Cutting planes from counting electrons and coupling spins: 8 electrons in 7 orbitals of vinyl acetate with its C2–O3 bond stretched to 2.90 Å

Vinyl acetate (C₄H₆O₂, SMILES C=COC(C)=O, with its heavy atoms numbered from the left), with its C2–O3 bond stretched from 1.38 to 2.90 Å. Bond lengths in Å: C1–C2 1.32; C4–O6 1.20. We keep 8 electrons in 7 atom-centred combinations of RHF/6-31G orbitals, and freeze the other 38. They are 1 = p(C2→O3), 2 = p(O3→C2), 3 = pz(O3), 4 = pz(C4), 5 = pz(O6), 6 = pz(C1), 7 = pz(C2).

H = Σ h_pq E_pq + ½ Σ (pq|rs)(E_pq E_rs − δ_qr E_ps), where E_pq = a_p†a_q + b_p†b_q, and a and b annihilate up and down electrons. Our bounds are for this finite model, defined by these rounded integrals, with h_pq = h_qp, (pq|rs) = (qp|rs) = (rs|pq) and all others zero. All energies are in millihartree.
h11 = −2057, h22 = −3135, h33 = −3105, h44 = −2210, h55 = −2186, h66 = −1593, h77 = −1940, h12 = −52, h34 = −105, h35 = −7, h36 = 1, h37 = 1, h45 = −158, h67 = −138
(11|11) = 604, (11|22) = 233, (11|33) = 209, (11|44) = 156, (11|55) = 152, (11|66) = 319, (11|77) = 543, (22|22) = 741, (22|33) = 677, (22|44) = 330, (22|55) = 231, (22|66) = 148, (22|77) = 197, (33|33) = 785, (33|44) = 342, (33|55) = 224, (33|66) = 137, (33|77) = 178, (44|44) = 653, (44|55) = 371, (44|66) = 107, (44|77) = 138, (55|55) = 805, (55|66) = 104, (55|77) = 139, (66|66) = 620, (66|77) = 330, (77|77) = 626
(12|12) = 4, (13|13) = 1, (16|16) = 2, (17|17) = 35, (23|23) = 42, (24|24) = 1, (34|34) = 4, (35|35) = 1, (45|45) = 5, (67|67) = 5
(11|12) = −14, (11|35) = 1, (11|37) = −1, (11|67) = −11, (22|12) = −5, (22|34) = −8, (22|35) = 8, (22|37) = −2, (22|45) = −4, (22|67) = −1, (33|12) = −8, (33|34) = −9, (33|35) = 9, (33|36) = 1, (33|37) = −2, (33|45) = −6, (33|67) = −1, (44|12) = 2, (44|34) = −9, (44|35) = 1, (44|45) = −7, (44|47) = −1, (44|67) = −1, (55|12) = 4, (55|34) = −7, (55|35) = 8, (55|45) = −14, (55|57) = −1, (55|67) = −1, (66|12) = −9, (66|37) = −1, (66|67) = −10, (77|12) = −15, (77|37) = −2, (77|67) = −10
(12|34) = 1, (12|67) = 1, (14|23) = 1, (16|17) = −2, (17|23) = 1, (17|27) = −1, (23|25) = 1, (34|35) = −1, (35|45) = −1

How far can a lower bound on the energy E of the lowest singlet be raised by linear inequalities that can be derived by hand, with no new matrix conditions? The variational 2-RDM (two-electron reduced density matrix) lower bound, or bootstrap, is a semidefinite program. Its unknowns are the one- and two-body moments (expectation values), and it minimizes ⟨H⟩ under conditions that the true state meets. The moments that it finds, the minimizer, need not be those of any state. They can be taken real, and averaged over spin rotations and the changes of orbitals' signs that leave H unchanged. We start with the sum rules ⟨N⟩ = 8, ⟨E_pq N⟩ = 8⟨E_pq⟩ and ⟨S²⟩ = 0, and with ⟨O†O⟩ ≥ 0 for every O that removes two electrons (the P condition), adds two (Q) or moves one (G). At each step we try several further conditions, and keep the cheapest that gains at least nine tenths as much as the best.

For orbital 1, say, α1 = a1†a1, β1 = b1†b1, α1′ = 1 − α1, n1 = E11, m1 = 2 − n1, q1 = n1 − 1, S1 is its spin, and z1 and s1 project on zero and single occupation. A configuration lists the number of electrons in each orbital. The upper bound comes from a trial state, here the lowest singlet eigenvector, at −12225.761. Its main configurations, with their weights rounded down, are 1121111 19.2%, 0221111 13.7%, 1120211 11.5%, 0220211 11.2%, 0211211 5.0%, 1121120 4.5%. Numbers are computed in floating point unless they are called proved. Proved bounds are rounded outwards. Unproved energies and gains can be off by 1 in their last digit, as we round them so that they add up. Working uses the printed numbers, an expectation value given without working uses the unrounded moments, and a 0 may be a small number rounded.

Step 1. P, Q and G give −12237.176, which leaves a gap of 11.415. We show a few of the moments, rounded, in units of 10⁻⁴. We mostly pick ones that differ a lot from the trial state's, or that a test below depends on.
moment | meaning | trial state | minimizer
s1 | p(C2→O3) singly occupied | 5089 | 5369
q1q7 | excess electrons in p(C2→O3) times excess electrons in pz(C2) | −483 | −708
S1·S6 | spin correlation of p(C2→O3) and pz(C1) | −241 | −587
S1·S7 | spin correlation of p(C2→O3) and pz(C2) | 221 | 515
S2·S7 | spin correlation of p(O3→C2) and pz(C2) | −241 | −491
E43 | an electron from pz(O3) to pz(C4) | 4350 | 4470
E71² | a pair from p(C2→O3) to pz(C2) | −111 | −304
Against the trial state, the minimizer changes the terms of H that move no electrons by −21.54. Among the others, it saves most on moving an electron from pz(O3) to pz(C4) (−3.38).

To find the numbered tests, we scan thousands of simple inequalities at the minimizer, and pick a few that it breaks, favouring short ones with a large estimated gain.

(1) X = α1 + α6 + α7 − 1 takes integer values, so X(X − 1) ≥ 0.
⟨½X(X − 1)⟩ = ⟨1 − α1 − α6 − α7 + α1α6 + α1α7 + α6α7⟩ = 10000 − 2753 − 4857 − 5154 + 1222 + 1449 + 32 = −61, which is impossible. The trial state gives 0.2.

(2) X = −q1 − q6 − q7, or 3 less the electrons in p(C2→O3), pz(C1) and pz(C2), takes integer values, so X² ≥ X.
⟨X⟩ = ⟨−q1 − q6 − q7⟩ = −(−4493) − (−286) − 308 = 4471
⟨X²⟩ = ⟨3 − s1 − s6 − s7 + 2 q1q6 + 2 q1q7 + 2 q6q7⟩ = 30000 − 5369 − 7120 − 7001 + 2(450) + 2(−708) + 2(−2880) = 4234
⟨½X(X − 1)⟩ = ½(4234) − ½(4471) = −118.5, which is impossible. The trial state gives 96. Mixing in 118.5/214.5 ≈ 55% of the trial state would repair it, so alone it can close at most that much of the gap.

A condition's cost is its number of Lagrange multipliers: one for an equation or inequality, and r(r + 1)/2 for each spin block with r rows, which makes 3724 for P, Q and G. Its gain is the rise in the bound when we add it and solve again.
condition | cost | gain
(1) alone | 1 | 1.109
(2) alone | 1 | 0.907
(1) and (2) | 2 | 1.653
(1) for every choice of orbitals | 35 | 1.128
(2) for every choice of orbitals | 35 | 0.907
We keep (1) and (2), and the gap falls to 9.762.

Step 2.
moment | meaning | trial state | minimizer
s2 | p(O3→C2) singly occupied | 5089 | 5225
q2q7 | excess electrons in p(O3→C2) times excess electrons in pz(C2) | 477 | 677
S1·S7 | spin correlation of p(C2→O3) and pz(C2) | 221 | 471
S2·S7 | spin correlation of p(O3→C2) and pz(C2) | −241 | −465
E43 | an electron from pz(O3) to pz(C4) | 4350 | 4401

(3) X = β6 + β7 − α2 takes integer values, so X(X − 1) ≥ 0.
⟨½X(X − 1)⟩ = ⟨α2 − α2β6 − α2β7 + β6β7⟩ = 7298 − 3338 − 4053 + 39 = −54, which is impossible. The trial state gives 3.4.

(4) X = q2 − q6 − q7 takes integer values, so X² ≥ X.
⟨X⟩ = ⟨q2 − q6 − q7⟩ = 4597 − (−264) − 316 = 4545
⟨X²⟩ = ⟨3 − s2 − s6 − s7 − 2 q2q6 − 2 q2q7 + 2 q6q7⟩ = 30000 − 5225 − 7100 − 7019 − 2(−492) − 2(677) + 2(−2906) = 4474
⟨½X(X − 1)⟩ = ½(4474) − ½(4545) = −35.5, which is impossible. The trial state gives 105. So alone it can close at most 35.5/140.5 ≈ 25% of the gap.

condition | cost | gain
(3) alone | 1 | 0.931
(4) alone | 1 | 0.205
(3) for every choice of orbitals | 105 | 0.931
(4) for every choice of orbitals | 105 | 0.205
We keep (3) alone, and the gap falls to 8.831.

Step 3.
moment | meaning | trial state | minimizer
s4 | pz(C4) singly occupied | 5794 | 5965
S1·S6 | spin correlation of p(C2→O3) and pz(C1) | −241 | −529
S1·S7 | spin correlation of p(C2→O3) and pz(C2) | 221 | 505
S2·S7 | spin correlation of p(O3→C2) and pz(C2) | −241 | −496
E43 | an electron from pz(O3) to pz(C4) | 4350 | 4393

(5) X = q4 + q5, the electrons in pz(C4) and pz(O6) less 2, takes integer values, so X² ≥ X.
⟨X⟩ = ⟨q4 + q5⟩ = −2252 + 3932 = 1680
⟨X²⟩ = ⟨2 − s4 − s5 + 2 q4q5⟩ = 20000 − 5965 − 5433 + 2(−3473) = 1656
⟨½X(X − 1)⟩ = ½(1656) − ½(1680) = −12, which is impossible. The trial state gives 22.9. So alone it can close at most 12/34.9 ≈ 34% of the gap.

(6) X = β1 + β2 + β6 + β7 − α2 − 1 takes integer values, so X(X − 1) ≥ 0.
⟨½X(X − 1)⟩ = ⟨1 − β1 + 2 α2 − β2 − β6 − β7 − β1α2 + β1β2 + β1β6 + β1β7 − α2β2 − α2β6 + β2β6 − α2β7 + β2β7 + β6β7⟩ = 10000 − 2821 + 2(7325) − 7325 − 4844 − 5105 − 2712 + 146 + 1290 + 1468 − 4739 − 3313 + 3586 − 4024 + 3693 + 12 = −38, which is impossible. The trial state gives 1.2.

condition | cost | gain
(5) alone | 1 | 0.025
(6) alone | 1 | 0.396
(4) alone | 1 | 0.000
(5) for every choice of orbitals | 21 | 0.037
(4) for every choice of orbitals | 105 | 0.000
The last addition has cut the gain of (4) from 0.205 to 0.000. We keep (6) alone, and the gap falls to 8.435.

Step 4.
moment | meaning | trial state | minimizer
q1 | excess electrons in p(C2→O3) | −4715 | −4393
S1·S4 | spin correlation of p(C2→O3) and pz(C4) | −3 | −207
S1·S7 | spin correlation of p(C2→O3) and pz(C2) | 221 | 505
S3·S6 | spin correlation of pz(O3) and pz(C1) | −1 | −132
E43 | an electron from pz(O3) to pz(C4) | 4350 | 4371
Against the trial state, the minimizer changes the terms of H that move no electrons by −16.33. Among the others, it saves most on moving an electron from pz(O3) to pz(C4) (−0.61), then a pair from p(C2→O3) to pz(C2) (−0.52).

(7) X = α6 + α7 − α3′ takes integer values, so X(X − 1) ≥ 0.
⟨½X(X − 1)⟩ = ⟨α3′ − α3′α6 − α3′α7 + α6α7⟩ = 929 − 470 − 499 + 11 = −29, which is impossible. The trial state gives 7.1. So alone it can close at most 29/36.1 ≈ 80% of the gap.

(8) X = q1 + q2, the electrons in p(C2→O3) and p(O3→C2) less 2, takes integer values, so X² ≥ X.
⟨X⟩ = ⟨q1 + q2⟩ = −4393 + 4646 = 253
⟨X²⟩ = ⟨2 − s1 − s2 + 2 q1q2⟩ = 20000 − 5391 − 5186 + 2(−4608) = 207
⟨½X(X − 1)⟩ = ½(207) − ½(253) = −23, which is impossible. The trial state gives 3.5.

condition | cost | gain
(7) alone | 1 | 0.305
(8) alone | 1 | 0.082
(5) alone | 1 | 0.016
(7) and (8) | 2 | 0.341
(8) for every choice of orbitals | 21 | 0.098
(5) for every choice of orbitals | 21 | 0.098
(7) for every choice of orbitals | 35 | 0.305
We keep (7) and (8), and the gap falls to 8.094.

Step 5.
moment | meaning | trial state | minimizer
s4 | pz(C4) singly occupied | 5794 | 5975
q1q7 | excess electrons in p(C2→O3) times excess electrons in pz(C2) | −483 | −673
S1·S4 | spin correlation of p(C2→O3) and pz(C4) | −3 | −165
S1·S7 | spin correlation of p(C2→O3) and pz(C2) | 221 | 470
E43 | an electron from pz(O3) to pz(C4) | 4350 | 4396

(9) X = m3 − q4 − q5, or 4 less the electrons in pz(O3), pz(C4) and pz(O6), takes integer values, so X² ≥ X.
⟨X⟩ = ⟨m3 − q4 − q5⟩ = 1878 − (−2259) − 3926 = 211
⟨X²⟩ = ⟨2 + m3 + 2 z3 − s4 − s5 − 2 m3q4 − 2 m3q5 + 2 q4q5⟩ = 20000 + 1878 + 2(14) − 5975 − 5441 − 2(589) − 2(1112) + 2(−3456) = 176
⟨½X(X − 1)⟩ = ½(176) − ½(211) = −17.5, which is impossible. The trial state gives 0.3.

(10) X = α1 + α6 + β6 + α7 + β7 − 2 takes integer values, so X(X − 1) ≥ 0.
⟨½X(X − 1)⟩ = ⟨3 − 2 α1 − 2 α6 − 2 β6 − 2 α7 − 2 β7 + α1α6 + α1β6 + α1α7 + α1β7 + α6β6 + α6α7 + β6α7 + α6β7 + β6β7 + α7β7⟩ = 30000 − 2(2772) − 2(4854) − 2(4854) − 2(5139) − 2(5139) + 1295 + 1594 + 1444 + 1131 + 1308 + 26 + 3513 + 3513 + 26 + 1634 = −32, which is impossible. The trial state gives 3.6.

A triangle inequality says that the probabilities of an occupation pattern on three spin orbitals and of its opposite have a nonnegative sum.
condition | cost | gain
(9) alone | 1 | 0.031
(10) alone | 1 | 0.408
(5) alone | 1 | 0.000
(9) and (10) | 2 | 0.408
(5) for every choice of orbitals | 21 | 0.000
(9) for every choice of orbitals | 35 | 0.031
(10) for every choice of orbitals | 105 | 0.408
all triangle inequalities | 728 | 0.065
We keep (10) alone, and the gap falls to 7.686.

Erdahl's T1 condition is ⟨O†O + OO†⟩ ≥ 0 for any sum O of products of three annihilators. The three-body terms cancel. T2 is like T1, but for products of a creator followed by two annihilators. T2′ extends T2 by letting each of its two squares add its own single annihilators, on any of the same orbitals, to O.
These five additions cost 7, and close 33% of the gap. Leaving out each addition in turn would lose 1.302, 0.000, 0.998, 0.574 and 0.408. So (3) could now be dropped. For comparison, P, Q and G would leave 2.971 with all of T1 at a cost of 6958, or 0.238 with all of T2′ at a cost of 74781. On top of all of T2′, our inequalities would add next to nothing.

For the conditions that we kept, the Lagrange multipliers write H as a constant plus terms with nonnegative expectation values (a sum-of-squares certificate, too long to print). Rounding them and the trial state, checking in exact arithmetic and rounding the result outwards proves −12233.448 ≤ E ≤ −12225.761.
Evaluating the certificate in the trial state shows where the remaining gap is, rounded so as to add up: 0.744 in P, 0.879 in Q, 5.427 in G, 0.366 in (1) and (2), 0.039 in (6), 0.161 in (7) and (8) and 0.070 in (10). The other condition has under 0.001.